Ising model on the stacked honeycomb lattice, with J₁, J₂, J₃, J₃′ and h

The infinite stacked honeycomb lattice consists of the integer points (x, y, z) with x − y not divisible by 3, with metric R² = x² + xy + y² + 2z². Each site has a spin σ = ±1, and H = Σ J σᵢσⱼ − Σ h σᵢ, counting each pair once, with couplings labelled by symmetry class.

class | R² | example | pairs per site
1 | 1 | (1,0,0) to (0,1,0) | 3/2
2 | 2 | (1,0,0) to (1,0,1) | 1
3 | 3 | (0,1,0) to (1,0,1), Δz = ±1 | 3
3′ | 3 | (2,0,0) to (0,1,0), Δz = 0 | 3

Bound the ground-state energy per site, E₀, for (J₁, J₂, J₃, J₃′, h) = (−20, 14, 19, 12, 162), (20, 7, 1, 7, 52), (4, 4, 3, 2, 26) and (3, 2, 1, 2, 7).

With spatial averages M = ⟨σ⟩ and C = ⟨σᵢσⱼ⟩, the energy per site is E = (3/2)J₁C₁ + J₂C₂ + 3J₃C₃ + 3J₃′C₃′ − hM. An inequality that holds in every state of a small cluster can be averaged over all the cluster's symmetry images. That makes it a linear constraint on these moments in any configuration, periodic or not. Below, a, b, c, … are the values on a cluster's sites, in order, and brackets give the classes of their pairs. Each step adds a constraint that the last optimum violates, and minimizes E again. The steps were picked from a wider search, with the final certificate known.

For (−20, 14, 19, 12, 162), E = −162M − 30C₁ + 14C₂ + 57C₃ + 36C₃′. Term by term, E ≥ −299 at the moments (M, C₁, C₂, C₃, C₃′) = (1, 1, −1, −1, −1).
On the pair a (0,1,0), b (1,0,1) [in class 3], L₁ = ⟨(1−a)(1−b)⟩ = 1 − 2M + C₃ ≥ 0. It was −2 at the last optimum; now linear programming gives E ≥ −185 at (1, 1, −1, 1, −1).
On (2,0,0), (0,1,0) [in class 3′], L₂ = ⟨(1−a)(1−b)⟩ = 1 − 2M + C₃′ ≥ 0. It was −2; now E ≥ −137 at (0, 1, −1, −1, −1).
On the triangle a (1,0,0), b (2,0,0), c (0,1,0) [ab, ac in class 1; bc in 3′], ⟨(b+c−a)²⟩ = 3 − 4C₁ + 2C₃′ ≥ 1, as the sum is odd, so L₃ = 1 − 2C₁ + C₃′ ≥ 0. It was −2; now E ≥ −113 at (1, 1, −1, 1, 1).
On (1,0,0), (1,0,1) [in class 2], L₄ = ⟨(1−a)(1−b)⟩ = 1 − 2M + C₂ ≥ 0. It was −2; now E ≥ −107 at (0, 0, −1, −1, −1).
On (2,0,0), (0,1,0), (1,2,0) [all pairs in class 3′], (a+b+c)² ≥ 1 gives L₅ = 1 + 3C₃′ ≥ 0. It was −2; now E ≥ −299/3 at (1/3, 1/3, −1/3, −1/3, −1/3).
On the centred triangle a (1,−1,0), b (1,0,0), c (2,0,0), d (0,1,0) [ab, bc, bd in 1; ac, ad, cd in 3′], ⟨(a−b+c+d−1)²⟩ = 5 − 4M − 6C₁ + 6C₃′ ≥ 1, so L₆ = 2 − 2M − 3C₁ + 3C₃′ ≥ 0. It was −2/3; now E ≥ −93 at (1/3, 1/9, −1/3, −1/3, −1/3).
On the regular tetrahedron a (1,−1,0), b (2,0,0), c (0,1,0), d (1,0,1) [ad, bd, cd in 3; ab, ac, bc in 3′], ⟨(a+b+c+d−1)²⟩ = 5 − 8M + 6C₃ + 6C₃′ ≥ 1, so L₇ = 2 − 4M + 3C₃ + 3C₃′ ≥ 0. It was −4/3; now E ≥ −91 at (1/2, 1/3, 0, 0, 0).
The certificate is E + 91 = (105/2)L₁ + (3/2)L₂ + 14L₄ + 10L₆ + (3/2)L₇, in which no term is negative. From above, a search of periodic cells suggests σ = −1 only at (1,0,0), (0,1,0), with periods (1,1,1), (1,1,−1), (−3,3,1) (8-site cell). Per cell 4 of 12, 4 of 8, 12 of 24 and 12 of 24 pairs are antiparallel, which matches the optimum, so E₀ = −91.
Relative to the ordering energy (a uniformly random configuration’s energy minus this one’s), 91, the gap went 229%, 103%, 51%, 24%, 18%, 9.5%, 2.2%, 0, and dropping one constraint reopens it to 77% (L₁), 2.2% (L₂), 24% (L₄), 5.5% (L₆) or 2.2% (L₇). For general couplings the multipliers are (6J₃ + 3h − 6J₁ − 6J₂ − 18J₃′)/8 on L₁, (6J₁ − 6J₂ − 18J₃ + 6J₃′ + 3h)/8 on L₂, J₂ on L₄, −J₁/2 on L₆ and (2J₁ + 2J₂ + 6J₃ + 6J₃′ − h)/8 on L₇. Varying h alone, the proof holds for 158 ≤ h ≤ 174. Above 174 the structure is beaten by σ = +1 everywhere, with moments (1, 1, 1, 1, 1).

For (20, 7, 1, 7, 52), E = −52M + 30C₁ + 7C₂ + 3C₃ + 21C₃′. With L₁ to L₇, E ≥ −169/3 at (1/3, −1, −1/3, 1/9, −1/3).
On (1,0,0), (0,1,0) [in class 1], L₈ = ⟨(1−a)(1−b)⟩ = 1 − 2M + C₁ ≥ 0. It was −2/3; now E ≥ −45 at (0, −1, −1, −1/3, −1/3).
On the sites of L₆, ⟨(a+b+c+d−1)²⟩ = 5 − 8M + 6C₁ + 6C₃′ ≥ 1, so L₉ = 2 − 4M + 3C₁ + 3C₃′ ≥ 0. It was −2; now E ≥ −33 at (0, −1, −1, −1, 1/3).
On the rectangle a (1,0,0), b (0,1,0), c (1,0,1), d (0,1,1) [ab, cd in 1; ac, bd in 2; ad, bc in 3], ⟨(a+b+c+d−1)²⟩ = 5 − 8M + 4C₁ + 4C₂ + 4C₃ ≥ 1, so L₁₀ = 1 − 2M + C₁ + C₂ + C₃ ≥ 0. It was −2; now E ≥ −27 at (0, −1, −1, 1, 1/3).
On a (1,−1,0), b (1,0,0), c (2,0,0), d (0,1,0), e (1,0,1) [ab, bc, bd in 1; be in 2; ae, ce, de in 3; ac, ad, cd in 3′], ⟨(a+b+c+d−e)²⟩ = 5 + 6C₁ − 2C₂ − 6C₃ + 6C₃′ ≥ 1, so L₁₁ = 2 + 3C₁ − C₂ − 3C₃ + 3C₃′ ≥ 0. It was −2; now E ≥ −53/2 at (1/4, −1/2, −1/2, 1/2, 1/6).
The certificate is E + 53/2 = (7/2)L₄ + (21/4)L₈ + (27/4)L₉ + (15/4)L₁₀ + (1/4)L₁₁. Take σ = −1 only at (0,−1,0), (2,0,0), (0,1,0), (1,2,0), (1,0,1), (0,2,1), with periods (0,0,2), (3,0,1), (−2,4,0) (16-site cell). Per cell 18 of 24, 12 of 16, 12 of 48 and 20 of 48 pairs are antiparallel, which matches the optimum, so E₀ = −53/2.
Relative to the ordering energy, 53/2, the gap went 113%, 70%, 25%, 1.9%, 0, and dropping one constraint reopens it to 13% (L₄), 23% (L₈), 28% (L₉), 25% (L₁₀) or 1.9% (L₁₁). The simpler choice of σ = −1 only where x − y + 3z ≡ 1, 5 mod 9 (6-site cell) has moments (1/3, −1/3, −1/3, 1/3, 1/9), so the certificate's nonzero term is L₁₁ = 2/3, and it lies (1/4)·(2/3) = 1/6 above the lower bound.

For (4, 4, 3, 2, 26), E = −26M + 6C₁ + 4C₂ + 9C₃ + 6C₃′. With L₁ to L₁₁, E ≥ −13 at (1/2, 0, 0, 0, 0).
On the sites of L₁₁, ⟨(a+b+c+d+e−2)²⟩ = 9 − 20M + 6C₁ + 2C₂ + 6C₃ + 6C₃′ ≥ 1, so L₁₂ = 4 − 10M + 3C₁ + C₂ + 3C₃ + 3C₃′ ≥ 0. It was −1; now E ≥ −57/5 at (2/5, 1/5, −1/5, −1/5, 1/15).
The certificate is E + 57/5 = (9/5)L₁ + (6/5)L₄ + (2/5)L₇ + (6/5)L₁₀ + (8/5)L₁₂. Take σ = −1 only at (−2,0,0), (−1,0,0), (1,0,0), (4,0,0), (5,0,0), (0,1,0), (−1,3,0), (0,4,0), (0,5,0), (0,−2,1), (2,−2,1), (3,−1,1), (2,1,1), (6,1,1), (−2,2,1), (1,2,1), (3,2,1), (1,6,1), with periods (0,0,2), (4,4,0), (−4,8,0) (64-site cell). Per cell 38 of 96, 36 of 64, 108 of 192 and 88 of 192 pairs are antiparallel, and the moments are (7/16, 5/24, −1/8, −1/8, 1/12), so −57/5 ≤ E₀ ≤ −45/4. The gap, (2/5)·(1/8) + (6/5)·(1/12) = 3/20, comes from L₇ = 1/8 and L₁₀ = 1/12. The search did not close it.
Relative to the ordering energy, 45/4, the gap went 16%, 1.3%, and dropping one constraint widens it to 20% (L₁), 5.4% (L₄), 3.7% (L₇), 16% (L₁₀) or 16% (L₁₂). The simpler choice of σ = −1 only where x − y + 3z ≡ 2 mod 6 (4-site cell) has moments (1/2, 0, 0, 0, 1/3), so the certificate's nonzero term is L₇ = 1, and it lies (2/5)·1 = 2/5 above the lower bound.

For (3, 2, 1, 2, 7), E = −7M + (9/2)C₁ + 2C₂ + 3C₃ + 6C₃′. With L₁ to L₁₂, E ≥ −6 at (−1/2, −1, 0, −1, −1/3).
On a (1,−1,0), b (1,0,0), c (2,0,0), d (0,1,0), e (1,0,1), f (2,0,1), g (0,1,1), add these lines, whose means follow the arrows:
  −2(b + c + d + e + f + g) → −12M
  2(bc + bd + ef + eg) → 8C₁
  2(be + cf + dg) → 6C₂
  2(bf + bg + ce + de) → 8C₃
  2(cd + fg) + ac + ad → 6C₃′
  cg + df − (af + ag) → 0, in a further class 5, with R² = 5
Over 2⁷ states the least sum is −8, so L₁₃ = 4 − 6M + 4C₁ + 3C₂ + 4C₃ + 3C₃′ ≥ 0. It was −2; now E ≥ −19/4 at (1/4, 0, −1/2, 0, −1/3).
The certificate is E + 19/4 = (1/32)L₄ + (19/32)L₅ + (1/8)L₇ + (5/8)L₉ + (21/32)L₁₃. Take σ = −1 only where 8x + y + 12z ≡ 1, 2, 4, 5, 7, 23 mod 24 (16-site cell). Per cell 12 of 24, 12 of 16, 24 of 48 and 32 of 48 pairs are antiparallel, which matches the optimum, so E₀ = −19/4.
Relative to the ordering energy, 19/4, the gap went 26%, 0, and dropping one constraint reopens it to 21% (L₅), 3.6% (L₇), 11% (L₉) or 26% (L₁₃). Dropping just L₄ costs nothing. As M = 1/4 − (9/32)L₄ + (5/32)L₅ − (1/8)L₇ − (1/8)L₉ + (3/32)L₁₃, any configuration within ε of E₀ has 1/4 − 9ε ≤ M ≤ 1/4 + (5/19)ε.

The searches whose results were kept took 0.7 s.